Zero-point isotope shift between ²⁴Mg¹²⁰Sn and ²⁶Mg¹²⁰Sn

The ³Σ⁻ state of ²⁴Mg¹²⁰Sn, not rotating and with electron spin ignored, is modelled in cm⁻¹ on the whole line by

H = −1.65313 d²/dx² + V, V = 7390y² + 600y³ − 300y⁴ − 600y⁵, y = 1 − e⁻ˣ < 1.

Here x = 1.4(r − 2.769) for a bond length r in Å, and the reduced mass 19.9869 u gives the kinetic coefficient K = 1.65313. V was fitted to CCSD(T)/def2-TZVPP energies from 2.48 to 3.34 Å (rms error 2 cm⁻¹ about its unrounded minimum) and made to keep a single well outside that range; the rounded numbers define H.

For ²⁶Mg¹²⁰Sn (reduced mass 21.355 u) V is the same and K = 1.54722. With E(K) the lowest eigenvalue, bound Δ = E(1.65313) − E(1.54722), and the rms spread of r in ²⁴Mg¹²⁰Sn. All claims are about this model, not about experiment.

Bounds, including derived ones and any figure marked "at least", are rounded outwards (lower ones down, upper ones up). Percentages of Δ come from the printed bounds, and ⟨V⟩ is the printed upper bound less the kinetic energy.

Sturm's theorem gives V ≥ 7039.8(y + 0.00086)² − 0.107, a Morse curve, so at each K used below

E(K) ≥ 1.00086√(7039.8K) − K/4 − 0.107.

This is 107.45 for ²⁴Mg¹²⁰Sn and 103.96 for ²⁶Mg¹²⁰Sn. The state exp(−px − be⁻ˣ) has kinetic energy Kp/2. For ²⁴Mg¹²⁰Sn, p = 66.36 and b = 66.8 give 54.85085 and ⟨V⟩ ≈ 55.24369, so E ≤ 110.09454, with energy variance 0.8512. For ²⁶Mg¹²⁰Sn, p = 68.56 and b = 69 give 53.03870 and ⟨V⟩ ≈ 53.48442, so E ≤ 106.52312, with energy variance 0.7565. From V ≥ 7060(y + 0.002)² − 1, the next levels are at least 320 and 309.6. Temple's inequality subtracts 0.8512/209.91 and 0.7565/203.08, leaving the lower bounds 110.09047 and 106.51938.

Subtracting gives 0.9 ≤ Δ ≤ 6.2 with the Morse bound. But H is linear in K, so E(K) is concave, and the slope Δ/0.10591 lies between those of chords reaching a distance h further out on either side, to fictitious masses. Errors in E are then multiplied by 0.10591/h, while curvature costs more as h grows. With h = 0.8, the Morse formula gives E(2.45313) ≥ 130.8 and E(0.74722) ≥ 72.29, so

(130.8 − 110.09454)/0.8 ≤ Δ/0.10591 ≤ (106.52312 − 72.29)/0.8, or 2.7 ≤ Δ ≤ 4.6.

The table repeats this with three grades of bound on E, each also calculated at the fictitious masses. The last multiplies the trial state by a sextic in y (5 ms per mass), which gives [110.0933039, 110.0933040] and [106.5219572, 106.5219573] for the two real ones.

Δ from | Morse | Temple | Temple, 7 functions
subtraction | [0.9, 6.2] | [3.5673, 3.5752] | [3.5713466, 3.5713468]
h = 0.8 | [2.7, 4.6] | [3.1, 4.3] | [3.1, 4.3]
h = 0.2 | [1.9, 5.1] | [3.40, 3.77] | [3.41, 3.76]
h = 0.06 | [−1.3, 8.2] | [3.47, 3.68] | [3.48, 3.67]
h = 0.02 | [−11, 18] | [3.48, 3.67] | [3.50, 3.65]
h = 0.003 | [−91, 95] | [3.37, 3.77] | [3.51, 3.64]

With the Morse bound, chords at h = 0.8 narrow the width from 148% of Δ to 53%. With Temple's, subtraction (0.22% of Δ) beats the best chords (5.3%, at h = 0.02). With 7 functions, subtraction (5.6×10⁻⁶% of Δ) beats the best chords (3.6%, at h = 0.003). The table's best ends give 3.5713466 ≤ Δ ≤ 3.5713468 cm⁻¹. The harmonic rule √7390·(√1.65313 − √1.54722) = 3.59919 is too high by at least 0.027; less the Morse term 0.10591/4 it is 3.57271, too high by at least 0.0013.

The slope dE/dK is ⟨−d²/dx²⟩. Chords to K = 1.65313 ± 0.002, with 11 functions, put it between 33.1571 and 33.1775, so Heisenberg's inequality gives Var x ≥ 1/(4·33.1775). In the other direction, the sum rule Σₙ(Eₙ − E₀)|x₀ₙ|² = 1.65313 gives Var x ≤ 1.65313/(E₁ − E₀). From V ≥ 7060(y + 0.002)² − 1, E₂ ≥ 529, and Lehmann's method with 10 functions proves E₁ − E₀ ≥ 217.904. Dividing by the scale 1.4 Å⁻¹, the rms spread of r in ²⁴Mg¹²⁰Sn lies in [6.200, 6.222] pm. A grid solution has 6.211 pm, with 0.65% of the sum rule beyond n = 1 (both uncertified). The harmonic value 6.1769 pm is too low by at least 0.023 pm.

Gaps and ratios use the printed bounds unless stated. Intermediate decimals and uncertified values are each rounded from full precision.